Magnetization curves of an Ising model on the cubic lattice of linked octahedra, with J₁, J₂, J₃ and J₄

The infinite cubic lattice of linked octahedra consists of the integer points (x, y, z) with exactly two coordinates divisible by 3, with metric R² = x² + y² + z². Each site has a spin σ = ±1, and H = Σ J σᵢσⱼ, counting each pair once, with couplings labelled by symmetry class.

class | R² | example | pairs per site
1 | 1 | (1,0,0) to (2,0,0) | 1/2
2 | 2 | (1,0,0) to (0,1,0) | 2
3 | 4 | (−1,0,0) to (1,0,0) | 1/2
4 | 5 | (2,0,0) to (0,1,0) | 4

Bound the least energy per site E₀ at each magnetization M from 0 to 1, for (J₁, J₂, J₃, J₄) = (−10, 6, 4, 5), (12, 5, 3, −1) and (6, 2, 3, 1).

With spatial averages M = ⟨σ⟩ and C = ⟨σᵢσⱼ⟩, the energy per site is E = (1/2)J₁C₁ + 2J₂C₂ + (1/2)J₃C₃ + 4J₄C₄. An inequality that holds in every state of a small cluster can be averaged over all the cluster's symmetry images. That makes it a linear constraint on these moments in any configuration, periodic or not. Below, a, b, c, … are the values on a cluster's sites, in order, and brackets give the classes of their pairs. Coexisting domains of two structures attain the chord between their points (M, E). Kanamori's method proves a chord to be E₀ by writing E minus the chord as a sum of nonnegative terms.

For (−10, 6, 4, 5), E = −5C₁ + 12C₂ + 2C₃ + 20C₄. A search of periodic cells suggests these structures, with moments (M, C₁, C₂, C₃, C₄):
I: σ = −1 only at (0,0,−1), (1,0,0), (2,0,0), (0,0,1), (0,0,2), (0,0,4), with periods (3,3,0), (3,0,3), (0,3,3) (12-site cell); (0, 1, −1/3, 1/3, −1/3); E = −15
II: σ = −1 only where y ≡ 1, 2 mod 3 (6-site cell); (1/3, 1, −1/3, 1, −1/3); E = −41/3
III: σ = −1 only where 3x + 3y + z ≡ 1, 2 mod 6 (12-site cell); (2/3, 1, 1/3, 1/3, 1/3); E = 19/3
IV: σ = +1 everywhere; (1, 1, 1, 1, 1); E = 29

On the triangle a (1,0,0), b (2,0,0), c (0,1,0) [ab in class 1; ac in 2; bc in 4], ⟨(b+c−a)²⟩ = 3 − 2C₁ − 2C₂ + 2C₄ ≥ 1, as the sum is odd, so L₁ = 1 − C₁ − C₂ + C₄ ≥ 0.
On the triangle a (2,0,0), b (0,1,0), c (0,0,1) [bc in 2; ab, ac in 4], (a+b+c)² ≥ 1 gives L₂ = 1 + C₂ + 2C₄ ≥ 0.
On the regular octahedron a (0,0,−1), b (0,−1,0), c (−1,0,0), d (1,0,0), e (0,1,0), f (0,0,1) [ab, ac, ad, ae, bc, bd, bf, ce, cf, de, df, ef in 2; af, be, cd in 3], ⟨(a+b+c+d+e+f−1)²⟩ = 7 − 12M + 24C₂ + 6C₃ ≥ 1, so L₃ = 1 − 2M + 4C₂ + C₃ ≥ 0.
Chord I–II is exact, as E − (4M − 15) = 4L₁ + 8L₂ + 2L₃ + (1 − C₁) ≥ 0.
On (2,0,0), (0,1,0) [in class 4], L₄ = ⟨(1−a)(1−b)⟩ = 1 − 2M + C₄ ≥ 0.
On (1,0,0), (0,1,0) [in class 2], L₅ = ⟨(1−a)(1−b)⟩ = 1 − 2M + C₂ ≥ 0.
On the sites of L₃, ⟨(a+b+c+d+e+f−3)²⟩ = 15 − 36M + 24C₂ + 6C₃ ≥ 1, so L₆ = 7 − 18M + 12C₂ + 3C₃ ≥ 0.
Chord II–III is exact, as E − (60M − 101/3) = 20L₄ + 4L₅ + (2/3)L₆ + 5(1 − C₁) ≥ 0.
On (−1,0,0), (1,0,0) [in class 3], L₇ = ⟨(1−a)(1−b)⟩ = 1 − 2M + C₃ ≥ 0.
Chord III–IV is exact, as E − (68M − 39) = 20L₄ + 12L₅ + 2L₇ + 5(1 − C₁) ≥ 0.

So in a field, with energy E − hM, M = 0 for 0 < h < 4, M = 1/3 for 4 < h < 60, M = 2/3 for 60 < h < 68 and M = 1 for h > 68. A linear program at fixed M also bounds E₀, starting from the range that the one-site moment leaves each term alone (Fréchet's inequalities). The table gives its bound at the M of I, II and III as larger clusters are admitted, and the worst gap there, relative to the 152/9 by which II beats a random arrangement with the same M, which has E = 29/9.

M | 0 | 1/3 | 2/3 | gap
each term alone (Fréchet) | −39 | −49/3 | 19/3 | 142%
plus L on ≤ 3 sites | −19 | −49/3 | 19/3 | 24%
plus L on ≤ 6 sites | −15 | −41/3 | 19/3 | 0

For (12, 5, 3, −1), E = 6C₁ + 10C₂ + (3/2)C₃ − 4C₄. The candidates are:
V: σ = −1 only at (0,0,−1), (2,0,0), (0,1,0), (0,0,1), (1,0,3), (0,1,3), with periods (3,3,0), (3,0,3), (0,3,3) (12-site cell); (0, −1, −1/3, 1/3, 1/3); E = −61/6
VI: σ = −1 only at (0,0,−1), (0,2,0), (0,0,1), (0,1,3), with periods (3,3,0), (3,0,3), (0,3,3) (12-site cell); (1/3, −1/3, −1/3, 1, 1/3); E = −31/6
VII: σ = −1 only at (0,0,−4), (0,0,1), (0,3,1), (−1,0,3), (1,0,3), (0,2,3), (0,4,3), (0,0,5), with periods (3,3,0), (3,−3,0), (3,0,9) (36-site cell); (5/9, 1/9, 1/9, 5/9, 5/9); E = 7/18
IV: M = 1, E = 27/2

On (1,0,0), (2,0,0) [in class 1], L₈ = ⟨(1−a)(1−b)⟩ = 1 − 2M + C₁ ≥ 0.
On the sites of L₂, (b+c−a)² ≥ 1 gives L₉ = 1 + C₂ − 2C₄ ≥ 0.
On (1,0,0), (0,1,0), (0,0,1) [all pairs in class 2], (a+b+c)² ≥ 1 gives L₁₀ = 1 + 3C₂ ≥ 0.
Chord V–VI is exact, as E − (15M − 61/6) = (3/2)L₃ + 6L₈ + 2L₉ + (2/3)L₁₀ ≥ 0.
Chord VI–VII is exact, as E − (25M − 27/2) = 2L₅ + (1/2)L₆ + 6L₈ + 2L₉ ≥ 0.
On a (0,−1,0), b (−1,0,0), c (1,0,0), d (0,1,0), e (0,0,2) [ab, ac, bd, cd in 2; ad, bc in 3; ae, be, ce, de in 4], ⟨(a+b+c+d−e−2)²⟩ = 9 − 12M + 8C₂ + 4C₃ − 8C₄ ≥ 1, so L₁₁ = 2 − 3M + 2C₂ + C₃ − 2C₄ ≥ 0.
Chord VII–IV is exact, as E − ((59/2)M − 16) = (13/2)L₅ + 6L₈ + (1/2)L₉ + (3/2)L₁₁ ≥ 0.
So M = 0 for 0 < h < 15, M = 1/3 for 15 < h < 25, M = 5/9 for 25 < h < 59/2 and M = 1 for h > 59/2. At M = 0 the linear program's bound, with Fréchet's inequalities always kept, drops from −61/6 to −35/3 without L₃, −37/3 without L₉ and −21/2 without L₁₀. No other single L matters there.

For (6, 2, 3, 1), E = 3C₁ + 4C₂ + (3/2)C₃ + 4C₄. The candidates are:
VIII: σ = −1 only where x − y + z ≡ 2 mod 3 (6-site cell); (0, −1, 0, −1, 0); E = −9/2
IX: σ = −1 only where x + y − z ≡ 1, 5 mod 9 (18-site cell); (1/3, −1/3, 1/3, −1/3, −1/3); E = −3/2
X: σ = −1 only at (1,−3,0), (−1,0,0), (4,0,0), (1,3,0), (0,4,0), (0,0,1), (0,2,3), (0,0,5), with periods (3,0,3), (−3,3,3), (3,6,0) (30-site cell); (7/15, −1/15, 1/5, −1/15, 0); E = 1/2
XI: σ = −1 only where z ≡ 1 mod 3 (6-site cell); (2/3, 1/3, 1/3, 1/3, 1/3); E = 25/6
IV: M = 1, E = 25/2

On a (0,0,−1), b (−2,0,0), c (−1,0,0), d (1,0,0), e (2,0,0), f (0,1,0), g (0,2,0), k (0,0,1), add these lines, whose means follow the arrows:
  −(b + e) − 2(a + c + d + f + g + k) → −14M
  2fg + bc + de → 4C₁
  ac + ad + af + cf + ck + df + dk + fk → 8C₂
  2ak + cd → 3C₃
  ab + ae + ag + bk + cg + dg + ek + gk → 8C₄
Over 2⁸ states the least sum is −7, so L₁₂ = 7 − 14M + 4C₁ + 8C₂ + 3C₃ + 8C₄ ≥ 0.
Chord VIII–IX is exact, as E − (9M − 9/2) = L₈ + (1/2)L₁₂ ≥ 0.
On a (0,0,−1), b (0,−1,0), c (−1,0,0), d (1,0,0), e (2,0,0), f (0,1,0), g (0,2,0), k (0,0,1), l (0,0,2), add:
  −3(a + b + c + e + g + l) − 4(d + f + k) → −30M
  de + fg + kl → 3C₁
  ab + ac + ad + af + bc + bd + bk + cf + ck + df + dk + fk → 12C₂
  ak + bf + cd → 3C₃
  ae + ag + be + bl + cg + cl + dg + dl + ef + ek + fl + gk → 12C₄
Over 2⁹ states the least sum is −12, so L₁₃ = 4 − 10M + C₁ + 4C₂ + C₃ + 4C₄ ≥ 0.
Chord IX–X is exact, as E − (15M − 13/2) = (1/2)L₇ + 2L₈ + L₁₃ ≥ 0.
On a (0,0,−1), b (0,−1,0), c (1,0,0), d (2,0,0), e (0,1,0), f (0,0,1) [cd in 1; ab, ac, ae, bc, bf, ce, cf, ef in 2; af, be in 3; ad, bd, de, df in 4], ⟨(a+b+c+d+e+f−3)²⟩ = 15 − 36M + 2C₁ + 16C₂ + 4C₃ + 8C₄ ≥ 1, so L₁₄ = 7 − 18M + C₁ + 8C₂ + 2C₃ + 4C₄ ≥ 0.
Chord X–XI is not proved: E − ((55/3)M − 49/6) = (5/3)L₄ + (1/2)L₇ + (29/12)L₈ + (1/6)L₁₃ + (5/12)L₁₄ ≥ 0 falls 1/9 short, at moments (1/2, 0, 1/4, 0, 0) for which no structure was found.
Chord XI–IV is exact, as E − (25M − 25/2) = 4L₄ + 4L₅ + (3/2)L₇ + 3L₈ ≥ 0.
So M = 0 for 0 < h < 9, M = 1/3 for 9 < h < 15 and M = 1 for h > 25. This leaves out the structures next to an unproved chord. At M = 0 the linear program's bound drops from −9/2 to −13/2 without L₁₂. No other single L matters there.

The searches whose results were kept took 0.4 s, with candidate clusters and inequalities already listed.